Weighted clusters for the spin-1 Heisenberg model on a bond-depleted face-centred cubic lattice, J = (1, 0.3)

Spins 1 sit on an infinite face-centred cubic lattice with 1/2 of its bonds removed. Its 3D cell has two sites (A, B), and B(1,−1,0) is B shifted by (1,−1,0) cells. Each cell's six bonds form two symmetry classes:
class 1, J₁ = 1: A–B, A–B(1,−1,0), A–B(1,0,−1), A–B(0,−1,−1) (making separate nets)
class 2, J₂ = 0.3: A–A(1,0,0), A–A(0,1,0) (making sheets)
H = Σ J Sᵢ·Sⱼ counts each bond once, with ħ = 1. Bound the ground-state energy per site, e.

Bounds are rounded outwards (lower ones down, upper ones up), and a tiny safety margin can shift even round values. Gaps and percentages come from the printed numbers.

Let c₁, c₂ be the means of ⟨S·S⟩ over each class. Then e = 2c₁ + 0.3 c₂. Adding angular momenta shows 4c₁ ≥ −5 on a four-arm star (A, B, B(1,−1,0), B(1,0,−1), B(0,−1,−1)) and 4c₁ + 4c₂ ≥ −9 on an eight-arm star. Multiplying by 0.425 and 0.075 and summing gives e ≥ −2.8000.

Any state bounds e from above. These repeat a unit along the given cell vectors, perhaps with commuting or disjoint gates on top, so that interval arithmetic can evaluate them on the infinite lattice.
optimized unit | repeated by | e ≤
four unentangled spins | (1,1,0) (1,0,−1) (1,−1,0) | −2.3 + 10⁻⁶
four spins with 12 commuting gates exp(−iθSᶻSᶻ), one a bond, in local axes | (1,1,0) (1,0,−1) (1,−1,0) | −2.5388
two 10-site and one 4-site cluster | (2,1,−1) (2,−1,1) (1,2,1) | −2.4235
two 10-site and one 4-site cluster joined by eight 3-site gates | (2,1,−1) (2,−1,1) (1,2,1) | −2.4970

For Anderson's cluster bound, spread one cell's total couplings, 4 for c₁ and 0.6 for c₂, over the matching terms in a cluster, to make an operator W. Averaged over its symmetry copies, ⟨W⟩ = 2e in the ground state, so e ≥ λ/2 for its lowest eigenvalue λ. The weights can be tuned, and other terms added with weights that cancel over equivalent places, since neither changes that average. These are six of 38 clusters tried with tuned weights, each the best trade-off of bound and simplicity in its size range, except V, picked as a weaker contrast:
I, a square: A, B, A(−1,1,0), A(−1,0,0)
II, a square with one of its 19 neighbours: A, B, A(−1,1,0), A(−1,0,0), A(0,1,1)
III, B with its four neighbours and two further sites: B, A(−1,1,0), A, A(−1,0,1), A(0,1,1), A(−1,0,0), A(0,1,0)
IV, a class-1 bond with six of its ten neighbours: A, B, A(−1,1,0), B(1,−1,0), A(−1,0,0), A(0,1,0), B(1,0,−1), B(0,−1,−1)
V, a class-2 square with four of its 22 neighbours: A, A(1,0,0), A(1,1,0), A(0,1,0), B(0,1,0), B(0,−1,−1), B(2,−1,0), B(2,1,−1)
VI, a class-1 bond with eight of its ten neighbours: A, B, A(−1,1,0), B(1,−1,0), A(−1,0,0), A(0,1,0), A(−1,0,1), A(0,1,1), B(1,0,−1), B(0,−1,−1)

The table has certified lower bounds on e, with the number of free weights in brackets. The gap is from a row's best bound to the best trial state's energy, relative to that energy's magnitude, 2.5388.
cluster | sites | bonds by class | equal weights | tuned weights | added pair terms | added four-site terms | gap | seconds
I | 4 | 2+2 | −3.4501 | none free | none free | none free | 36% | <0.1
II | 5 | 3+2 | −3.0797 | −3.0790 (1) | −3.0790 (2) | none free | 21% | 0.1
III | 7 | 4+4 | −2.8838 | −2.8828 (1) | −2.8828 (6) | −2.8828 (8) | 14% | 0.2
IV | 8 | 5+4 | −2.8741 | −2.7486 (4) | −2.7465 (18) | −2.7465 (40) | 8.2% | 1
V | 8 | 4+4 | −4.0314 | none free | none free | none free | 59% | <0.1
VI | 10 | 7+4 | −2.8200 | −2.7383 (5) | −2.7261 (26) | not run | 7.4% | 42
On VI, tuned weights close 29% of the gap from −2.8200 and added pair terms 4.3%. The 7 sites of III beat the 8 of V by 1.1486.

Number the sites of IV from 1 to 8. Each row's terms share its weight evenly.
for | terms | equal weight | mean in a ground state of that W | tuned weight
c₁ | 1–2 | 0.8 | −1.062 | 1.01
c₁ | 1–4 | 0.8 | −1.261 | 0.97
c₁ | 1–7, 1–8 | 1.6 | −1.261 | 1.95
c₁ | 2–3 | 0.8 | −1.624 | 0.07
c₂ | 1–5, 1–6 | 0.3 | −0.888 | 0.66
c₂ | 3–5, 3–6 | 0.3 | −1.018 | −0.06
Equal weights let c₁ be −1.624 on 2–3 but −1.062 on the equivalent 1–2. Tuning gives these two terms the weights 0.070 and 1.0, and both means become −1.233 in a mixture of the tuned W's lowest states. For total Sᶻ = 2, 3, 4, 5, 6, W's lowest levels are −5.4974, −5.4974, −5.4974, −5.4928, −5.4715, and no other sector goes below the least of them. With these rounded weights, interval Cholesky factorization proves W ≥ −5.4974, so e ≥ −2.7487. The table's −2.7486 comes from a separate certificate, with the weights tuned to seven decimals.

That optimum still tells apart operators that the lattice makes equivalent. Added terms equalize the set below, the best of up to four tried, using one of the 14 further free weights.
added terms | mean beforehand | weight
S·S on 1–3 | 0.937 | −0.126
S·S on 5–6 | 1.000 | 0.126
The six earlier weights are now 1, 0.998, 1.995, 0.007, 0.705, −0.105. With this rounding, W ≥ −5.4933, so e ≥ −2.7467, a gain of 0.002. The table's −2.7465 comes from a separate certificate, with all 18 free weights tuned to seven decimals.

The best lower bound is the table's entry for VI with added pair terms, whose certificate isn't printed. So −2.7261 ≤ e ≤ −2.5388, which is 0.2388 to 0.4261 below the unentangled state's −2.3. Quantum Monte Carlo on 1200 sites at temperature 1/20 gives an uncertified −2.5660 ± 0.0005, 85% of the way from the lower bound to the upper.
uncertified mean | optimum of cluster VI | best trial state | difference × coefficient in e
c₁ | −1.2120 | −1.1271 | 0.1698
c₂ | −1.0069 | −0.9484 | 0.0176
The last column adds up to 0.1874, which differs from cluster VI's gap of 0.1873 owing to rounding.

Retuning cluster IV, without added terms, at other values of J₂ gives these bounds, beside its uncertified means:
J₂ | e ≥ | c₁ | c₂
−0.3 | −2.8001 | −1.25 | 1.00
−0.1 | −2.6001 | −1.25 | 1.00
0.1 | −2.5736 | −1.25 | −0.79
0.5 | −2.9466 | −1.22 | −1.03
0.7 | −3.1599 | −1.20 | −1.10
1.1 | −3.6176 | −1.16 | −1.18
Used as a trial state at another J₂, the original ground state has energy e + (c₂)(J₂ − 0.3), which can't be below that row's bound. Since e ≤ −2.5388, J₂ = 1.1 gives c₂ ≥ (−3.6176 + 2.5388)/0.8 ≥ −1.349 and J₂ = −0.1 gives c₂ ≤ (−2.6001 + 2.5388)/(−0.4) ≤ 0.154.